Two-sided bounds on the ionization energies of H₂CAlH

H₂CAlH is planar (yz), with C–Al–H′ in that order along the twofold axis z. It has C–H = 1.10 Å, C–Al = 1.79 Å, Al–H′ = 1.57 Å and ∠HCAl = 123°. Ĥ is the Coulomb Hamiltonian of 8 electrons (14 more are frozen) in 9 orbitals: 6a₁² 2b₂² 7a₁² 2b₁² of Hartree–Fock (RHF) in cc-pVDZ, and the lowest 5 of the 6 virtual combinations closest to the STO-3G space. Its rounded integrals define a finite-basis problem, not the continuum one. Energies are in eV, with totals counted from E(RHF) = −281.426 Eh. The Fock levels are 6a₁ −14.88, 2b₂ −14.25 (51% on C), 7a₁ −12.01 (43% on C), 2b₁ −7.16 (70% on C), 3b₂ 5.12 (96% on Al), 3b₁ 6.97 (69% on Al), 8a₁ 7.22 (53% on Al), 9a₁ 18.05 (45% on H) and 4b₂ 19.35. Percentages are uncertified weights of orbitals on sets of like atoms and, below, of vectors in excitations i → a of the RHF determinant (only the largest are listed).

ψ is the lowest of 1408 ¹A₁ states (in C₂v). Bound the vertical ionization energies I₁ ≤ I₂ ≤ …, counted within each symmetry, to ²B₁, ²A₁ and ²B₂ states of H₂CAlH⁺ in the same orbitals, with trial spaces of up to n + 1 holes and n particles (1h, 2h1p, …) and sharp floors under higher levels. Bounds are rounded outwards. Widths are taken from the printed bounds; other table entries, intermediate steps and diagnostics use unrounded values.

As exceptions, the intervals for I + ε and comparisons between bounds come from the printed numbers. In the tables, the Ritz value θ₁ is an upper bound, and so is rounded up.

A converged Temple bound fixes ψ's energy at −1.4929. Counted from there, Ritz values θ_j are upper bounds on I_j. Let W be the Gram matrix of their residuals, with W₁₁ = σ₁². Let β_m be level m + 1, rounded down after an untimed diagonalization and proved by a Cholesky factorization, so that I_(m+1) ≥ β_m. If θ_m < β_m, the eigenvalues of the m×m matrix θ_j δ_jk − W_jk/√((β_m − θ_j)(β_m − θ_k)) are lower bounds on I₁ to I_m (Lehmann; Temple for m = 1).

²B₁ has 1496 states, beginning with 93% 2b₁ hole, 86% 2b₁² → 3b₁, 47% 7a₁ 2b₁ → 8a₁ and 68% 2b₂ 2b₁ → 3b₂, and β₁ = 14.81, β₂ = 16.15 and β₃ = 19.75. The bare 2b₁ hole has θ = 7.160 + 1.493, and 31% of its variance is from 2h1p terms; its largest part is 17% 2b₂² 2b₁ → 4b₂². At 4h3p, θ₁ = 6.973, θ₂ = 14.854, W₁₁ = 0.8070, W₂₂ = 2.254 and |W₁₂| = 0.07622. Temple gives I₁ ≥ 6.973 − 0.8070/(14.81 − 6.973) > 6.86. For m = 2 the diagonal is 6.973 − 0.8070/9.177 = 6.89 and 14.854 − 2.254/1.296 = 13.11, and the coupling 0.07622/√(9.177×1.296) = 0.0221, so I₁ ≥ 6.88 and I₂ ≥ 13.11.
space | size | ms | θ₁ | σ₁ | I₁ ≥ (m = 1) | I₁ ≥ (m = 2) | I₁ ≥ (m = 3) | I₂ without β₁
1h | 1 | 3 | 8.66 | 7.35 | −0.13 | – | – | –
2h1p | 19 | 7 | 7.80 | 5.52 | 3.44 | – | 2.00 | [4.00, 16.39]
3h2p | 152 | 10 | 7.04 | 2.04 | 6.50 | −23.62 | 6.60 | [8.63, 15.51]
4h3p | 540 | 35 | 6.973 | 0.898 | 6.869 | 6.884 | 6.909 | [14.38, 14.86]
5h4p | 1061 | 190 | 6.9617 | 0.238 | 6.9545 | 6.9554 | 6.9572 | [14.70, 14.83]
6h5p | 1395 | 510 | 6.9611 | 0.0580 | 6.9606 | 6.9606 | 6.9607 | [14.8138, 14.8158]
At 4h3p, m = 3 is 1.6 times as tight as Temple. At 3h2p, m = 2 is 57 times looser than Temple.

²A₁ has 1552 states, beginning with 91% 7a₁ hole, 84% 6a₁ hole, 80% 2b₁² → 8a₁ and 72% 7a₁ 2b₁ → 3b₁, and β₁ = 13.94, β₂ = 15.82 and β₃ = 16.69. The bare 7a₁ hole has θ = 12.009 + 1.493, and 37% of its variance is from 2h1p terms; its largest part is 15% 2b₂² 7a₁ → 4b₂². At 3h2p, Temple gives I₁ ≥ 11.481 − 2.324²/(13.94 − 11.481) ≈ 9.28.
space | size | ms | θ₁ | σ₁ | I₁ ≥ (m = 1) | I₁ ≥ (m = 2) | I₁ ≥ (m = 3) | I₂ without β₁
1h | 2 | 6 | 13.51 | 7.85 | −127 | – | – | ≤ 16.38
2h1p | 26 | 8 | 12.37 | 5.61 | −7.64 | −51.45 | – | [3.79, 15.21]
3h2p | 166 | 11 | 11.49 | 2.32 | 9.28 | 10.23 | −59.46 | [10.80, 14.07]
4h3p | 562 | 39 | 11.40 | 1.22 | 10.81 | 11.01 | 11.08 | [12.84, 13.98]
5h4p | 1096 | 200 | 11.374 | 0.312 | 11.335 | 11.351 | 11.355 | [13.907, 13.944]
6h5p | 1440 | 540 | 11.3727 | 0.109 | 11.3680 | 11.3699 | 11.3704 | [13.9359, 13.9420]
At 5h4p, m = 3 is 2.1 times as tight as Temple. At 3h2p, m = 3 is 32 times looser than Temple.

²B₂ has 1528 states, beginning with 88% 2b₂ hole, 88% 2b₁² → 3b₂, 62% 7a₁² → 3b₂ and 90% 2b₂ 2b₁ → 3b₁, and β₁ = 14.05, β₂ = 20.33 and β₃ = 20.70. The bare 2b₂ hole has θ = 14.245 + 1.493, and 47% of its variance is from 2h1p terms; its largest part is 25% 2b₂ 2b₁ → 3b₁. At 3h2p, Temple gives I₁ ≥ 13.627 − 2.292²/(14.05 − 13.627) > 1.19.
space | size | ms | θ₁ | σ₁ | I₁ ≥ (m = 1) | I₁ ≥ (m = 2) | I₁ ≥ (m = 3)
1h | 1 | 5 | 15.74 | 7.67 | – | – | –
2h1p | 23 | 12 | 14.14 | 4.38 | – | −1.63 | –
3h2p | 160 | 15 | 13.63 | 2.29 | 1.19 | 10.41 | –
4h3p | 552 | 58 | 13.519 | 0.781 | 12.370 | 13.419 | 3.732
5h4p | 1081 | 270 | 13.5087 | 0.229 | 13.4120 | 13.5008 | 13.5012
6h5p | 1419 | 610 | 13.5080 | 0.0450 | 13.5042 | 13.5076 | 13.5076
At 5h4p, m = 3 is 13 times as tight as Temple. At 4h3p, m = 3 is 8.5 times looser than Temple.

The best bounds, including those from β, compare with Koopmans' theorem (ε is the Fock level, as rounded) as follows, for the distinct tabulated levels enclosed to within 2 eV:
state | largest part | I | width/I | Koopmans' −ε | I + ε
1 ²B₁ | 93% 2b₁ hole | [6.9607, 6.9611] | 0.0057% | 7.16 | [−0.1993, −0.1989]
1 ²A₁ | 91% 7a₁ hole | [11.3704, 11.3727] | 0.020% | 12.01 | [−0.6396, −0.6373]
1 ²B₂ | 88% 2b₂ hole | [13.5076, 13.5080] | 0.0030% | 14.25 | [−0.7424, −0.7420]
2 ²A₁ | 84% 6a₁ hole | [13.94, 13.9420] | 0.014% | 14.88 | [−0.9400, −0.9380]
2 ²B₁ | 86% 2b₁² → 3b₁ | [14.8138, 14.8158] | 0.014% | – | –